Masses 1, 2, 5 and 5 with charges 3, 3, 1 and 2 in a 3D trap, at coupling 0.2

In the 3D continuum (ħ = 1), with no exchange symmetry imposed,
H = p₁²/2 + p₂²/4 + p₃²/10 + p₄²/10 + 3r₁²/2 + 3r₂²/2 + r₃²/2 + r₄² + 1.8/r₁₂ + 0.6/r₁₃ + 1.2/r₁₄ + 0.6/r₂₃ + 1.2/r₂₄ + 0.4/r₃₄.
Bound the lowest energy E.

Final and intermediate bounds are rounded outwards (lower ones down, upper ones up), with their coefficients rounded in the safe direction. Gaps come from the printed bounds.

1. No repulsion. Dropping the positive repulsion leaves independent oscillators, so E ≥ (3/2)(√3 + √6/2 + √5/5 + √10/5) ≥ 6.054.

2. Tangents. By convexity in r², g/r ≥ 3g/(2d) − gr²/(2d³):
d = 1.5: 1.8/r₁₂ ≥ 1.8 − 0.534r₁₂²/2
d = 1.5: 0.6/r₁₃ ≥ 0.6 − 0.178r₁₃²/2
d = 1.4: 1.2/r₁₄ ≥ 1.2857 − 0.438r₁₄²/2
d = 1.4: 0.6/r₂₃ ≥ 0.6428 − 0.219r₂₃²/2
d = 1.4: 1.2/r₂₄ ≥ 1.2857 − 0.438r₂₄²/2
d = 1.4: 0.4/r₃₄ ≥ 0.4285 − 0.146r₃₄²/2
The potential is then at least 6.0427 + Σ Kᵢⱼrᵢ·rⱼ/2, with K = [1.85, 0.534, 0.178, 0.438; 0.534, 1.809, 0.219, 0.438; 0.178, 0.219, 0.457, 0.146; 0.438, 0.438, 0.146, 0.978].

3. A sum of squares. For symmetric B and the mass matrix M, Σ ‖(∇ⱼ + (Br)ⱼ)ψ‖²/(2mⱼ) ≥ 0 says that the kinetic energy plus r·BM⁻¹Br/2 is at least (3/2)Σ Bᵢᵢ/mᵢ. B = [1.34, 0.23, 0.09, 0.23; 0.23, 1.85, 0.16, 0.28; 0.09, 0.16, 1.44, 0.15; 0.23, 0.28, 0.15, 2.08] leaves
K − BM⁻¹B = [0.01575, −0.00271, 0.00618, −0.00078; −0.00271, 0.02405, −0.00418, 0.00482; 0.00618, −0.00418, 0.01688, −0.0027; −0.00078, 0.00482, −0.0027, 0.01612],
which is diagonally dominant, hence nonnegative. Dropping it, E ≥ 6.0427 + (3/2)(1.34 + 1.85/2 + 1.44/5 + 2.08/5) ≥ 10.496.

4. A Gaussian trial state. In exp(−r·Cr/20), ⟨pᵢ²⟩ = 0.15Cᵢᵢ, and each Cartesian component has the covariance 5C⁻¹. A component of rᵢⱼ has the variance σ² = 5(C⁻¹ᵢᵢ + C⁻¹ⱼⱼ − 2C⁻¹ᵢⱼ), and ⟨1/rᵢⱼ⟩ = √(2/π)/σ. Take C = [13, 3, 1, 2; 3, 17, 2, 4; 1, 2, 13, 2; 2, 4, 2, 19], whose leading minors are 13, 212, 2699, 47925, with C⁻¹ = [3879, −603, −165, −264; −603, 3096, −345, −552; −165, −345, 3800, −310; −264, −552, −310, 2699]/47925.
Kinetic energy: 0.075(13 + 17/2 + 13/5 + 19/5) = 2.0925
Trap: (15/2)(3·3879 + 3·3096 + 3800 + 2·2699)/47925 ≤ 4.7141
Repulsion: √(19170/π)·(1.8/√8181 + 0.6/√8009 + 1.2/√7106 + 0.6/√7586 + 1.2/√6899 + 0.4/√7119) ≤ 5.2273
So E ≤ 2.0925 + 4.7141 + 5.2273 ≤ 12.034.

Result: 10.496 ≤ E ≤ 12.034. The gap is 25.7% of the trial energy's rise above step 1, 5.98.

Second case. With no exchange symmetry imposed,
H = p₁²/2 + p₂²/4 + p₃²/10 + p₄²/10 + 3r₁²/2 + 3r₂²/2 + r₃²/2 + r₄² + 4.5/r₁₂ + 1.5/r₁₃ + 3/r₁₄ + 1.5/r₂₃ + 3/r₂₄ + 1/r₃₄.

1. No repulsion. Dropping the positive repulsion leaves independent oscillators, so E ≥ (3/2)(√3 + √6/2 + √5/5 + √10/5) ≥ 6.05.

2. Tangents. By convexity in r², g/r ≥ 3g/(2d) − gr²/(2d³):
d = 1.8: 4.5/r₁₂ ≥ 3.75 − 0.772r₁₂²/2
d = 2: 1.5/r₁₃ ≥ 1.125 − 0.188r₁₃²/2
d = 1.8: 3/r₁₄ ≥ 2.5 − 0.515r₁₄²/2
d = 1.7: 1.5/r₂₃ ≥ 1.323 − 0.306r₂₃²/2
d = 1.7: 3/r₂₄ ≥ 2.647 − 0.611r₂₄²/2
d = 2: 1/r₃₄ ≥ 0.75 − 0.125r₃₄²/2
The potential is then at least 12.095 + Σ Kᵢⱼrᵢ·rⱼ/2, with K = [1.525, 0.772, 0.188, 0.515; 0.772, 1.311, 0.306, 0.611; 0.188, 0.306, 0.381, 0.125; 0.515, 0.611, 0.125, 0.749].

3. A sum of squares. B = [1.19, 0.38, 0.09, 0.28; 0.38, 1.48, 0.27, 0.47; 0.09, 0.27, 1.27, 0.06; 0.28, 0.47, 0.06, 1.66] leaves
K − BM⁻¹B = [0.0194, 0.00742, 0.00338, −0.00154; 0.00742, 0.01264, −0.00222, −0.00248; 0.00338, −0.00222, 0.01315, 0.00119; −0.00154, −0.00248, 0.00119, 0.00831],
which is diagonally dominant, hence nonnegative. Dropping it, E ≥ 12.095 + (3/2)(1.19 + 1.48/2 + 1.27/5 + 1.66/5) ≥ 15.86.

4. A Gaussian trial state. Take C = [11, 4, 2, 4; 4, 14, 2, 5; 2, 2, 9, 2; 4, 5, 2, 13], whose leading minors are 11, 138, 1174, 12263, with C⁻¹ = [1345, −256, −178, −288; −256, 1079, −112, −319; −178, −112, 1455, −126; −288, −319, −126, 1174]/12263.
Kinetic energy: 0.075(11 + 14/2 + 9/5 + 13/5) = 1.68
Trap: (15/2)(3·1345 + 3·1079 + 1455 + 2·1174)/12263 ≤ 6.774
Repulsion: √(4905.2/π)·(4.5/√2936 + 1.5/√3156 + 3/√3095 + 1.5/√2758 + 3/√2891 + 1/√2881) ≤ 10.537
So E ≤ 1.68 + 6.774 + 10.537 ≤ 19.00.

Result: 15.86 ≤ E ≤ 19.00. The gap is 24.2% of the trial energy's rise above step 1, 12.95.